Linear H₄³⁺ along a magnetic field of 4.7e7 T

Nuclei of charges 1, 1, 1 and 1 are fixed on the z axis at −0.3, −0.1, 0.1 and 0.3, at distances r₁, r₂, r₃ and r₄ from the electron. In atomic units the nonrelativistic electron has H = ½(p + A)² − 100 − 1/r₁ − 1/r₂ − 1/r₃ − 1/r₄, with A = 100(−y, x, 0), so B = 200, and the lowest Landau level is at 0. In the 3D continuum, enclose E, the lowest level with L_z = 0.

Bounds, including those on constants and percentages, are rounded outwards (lower ones down, upper ones up), as are the least and greatest depths. Gaps and percentages come from the printed numbers.

A share 0.36 of p²/2 holds the united charge's level n = 1 at −8/0.36, and lowers the Landau level by 100(1 − √0.64) ≈ 20.0, so E ≥ −42.3.

The Landau level n costs 200n. Let Vₙ(z) be the attraction's element between levels 0 and n. A unit charge at the origin has V₀ = 10·g, with ζ = 10·|z| and g = √π exp(ζ²) erfc ζ. That peaks at √(100π) ≤ 17.8, where (Vₙ/V₀)² = 1/4, 9/64 and 25/256 for n = 1, 2, 3, and falls as 1/|z| − 0.005/|z|³. On n ≥ 1, a computed matrix norm gives 1/r ≤ 1.61n√B, so the attraction uses at most 4·1.61/√200 ≤ 0.46 of those levels' cost. Completing the square on them puts E between the lowest levels of the 1D wells V₀ (of all the nuclei) and
  W = V₀ + Y/0.54,  Y = Σ Vₙχₙ over all n ≥ 1.
Freezing z gives χₙ = Vₙ/(200n), and Schur's test allows the smoothed χₙ = (200n + ½p_z²)⁻¹Vₙ. The table's Y is summed from unrounded Vₙ.
z | axial attraction | V₀ | V₁ | V₂ | frozen Y | smoothed Y
0 | 26.7 | 21.5 | 3.02 | 1.0 | 0.049 | 0.069
0.1 | ∞ | 29.2 | 9.67 | 6.8 | 0.77 | 0.43
0.2 | 25.3 | 20.3 | 2.91 | 1.0 | 0.045 | 0.064
0.3 | ∞ | 26.3 | 9.32 | 6.7 | 0.74 | 0.40
0.325 | 48.4 | 21.6 | 5.54 | 3.3 | 0.20 | 0.17
0.35 | 27.8 | 18.3 | 3.47 | 1.7 | 0.070 | 0.076
0.4 | 16.8 | 14.1 | 1.56 | 0.52 | 0.013 | 0.018
0.5 | 10.4 | 9.84 | 0.467 | 0.078 | 0.0011 | 0.0017
0.8 | 5.45 | 5.39 | 0.0598 | 0.0024 | 1.8e-5 | 2.0e-5
2.3 | 1.76 | 1.75 | 0.00173 | 5.3e-6 | 1.5e-8 | 1.5e-8

The nodes of u″ = −q²u, q² = 2(depth + ε), count the levels below ε. Take ε = −21.7 with the frozen W's greatest depth in each step, and ε = −17.8 with V₀'s least. Start from u′(0) = 0, by symmetry, and carry q and u′/u unrounded.
z | greatest | q | final u′/u | least | q | final u′/u
0 to 0.05 | 23.3 | 1.79 | −0.160 | 21.5 | 2.72 | −0.372
0.05 to 0.08 | 26.6 | 3.13 | −0.458 | 23.1 | 3.26 | −0.699
0.08 to 0.11 | 30.7 | 4.24 | −1.01 | 25.9 | 4.02 | −1.21
0.11 to 0.13 | 28.2 | 3.61 | −1.30 | 24.4 | 3.63 | −1.51
0.13 to 0.17 | 24.9 | 2.53 | −1.64 | 21.2 | 2.61 | −1.90
0.17 to 0.24 | 21.4 | 0.775i | −1.81 | 20.2 | 2.19 | −2.59
0.24 to 0.29 | 25.6 | 2.79 | −2.42 | 20.7 | 2.41 | −3.31
0.29 to 0.32 | 27.7 | 3.46 | −3.00 | 22.4 | 3.03 | −3.99
0.32 to 0.37 | 23 | 1.61 | −3.69 | 16.3 | 1.73i | −4.79
0.37 to 0.46 | 16.5 | 3.22i | −4.11 | 11.1 | 3.66i | −6.20
Beyond 0.46 the depths 11.2 and 0 add a node if u′/u < −4.58 and −5.97. With 0 and 1 nodes in z > 0, −21.7 ≤ E ≤ −17.8.

With fine steps, and χ₁ to χ_N smoothed and used in the trial f(z)(|0⟩ + Σχₙ|n⟩):
N | lower | upper | gap/binding | seconds
0 | −19.70 | −19.39 | 1.6% | 0.6
1 | −19.67 | −19.48 | 0.97% | 0.6
3 | −19.66 | −19.50 | 0.82% | 0.6
10 | −19.65 | −19.51 | 0.72% | 0.6
40 | −19.65 | −19.51 | 0.72% | 0.7
Relative gaps use the electron's binding energy at the best upper bound, 19.51, or about 530 eV. The adiabatic approximation, which keeps V₀ alone, has its level between −19.40 and −19.39. So the fine steps account for a gap of at most 0.052%, and that approximation misses between 0.56% and 1.4% of the binding. The binding energy is overstated 2.2 times by the shared kinetic energy.

The adiabatic state has ⟨V₀⟩ ≈ 21.8 and √⟨z²⟩ ≈ 0.228 (uncertified), and rms distance from the axis √(2/200) ≈ 0.100.

At spacing R the nuclei repel with (13/3)/R:
R | E from | to | total from | to
0.05 | −28.6 | −27.8 | 58.0 | 58.9
0.1 | −25.0 | −24.6 | 18.3 | 18.8
0.15 | −22.1 | −21.8 | 6.7 | 7.1
0.2 | −19.7 | −19.5 | 1.9 | 2.2
0.3 | −16.3 | −16.1 | −1.9 | −1.6
0.4 | −13.9 | −13.8 | −3.1 | −2.9
0.8 | −9.3 | −9.2 | −3.9 | −3.7
These points don't bracket a minimum. A lone H with L_z = 0 has its lowest level between −4.8 and −4.7, below every total here.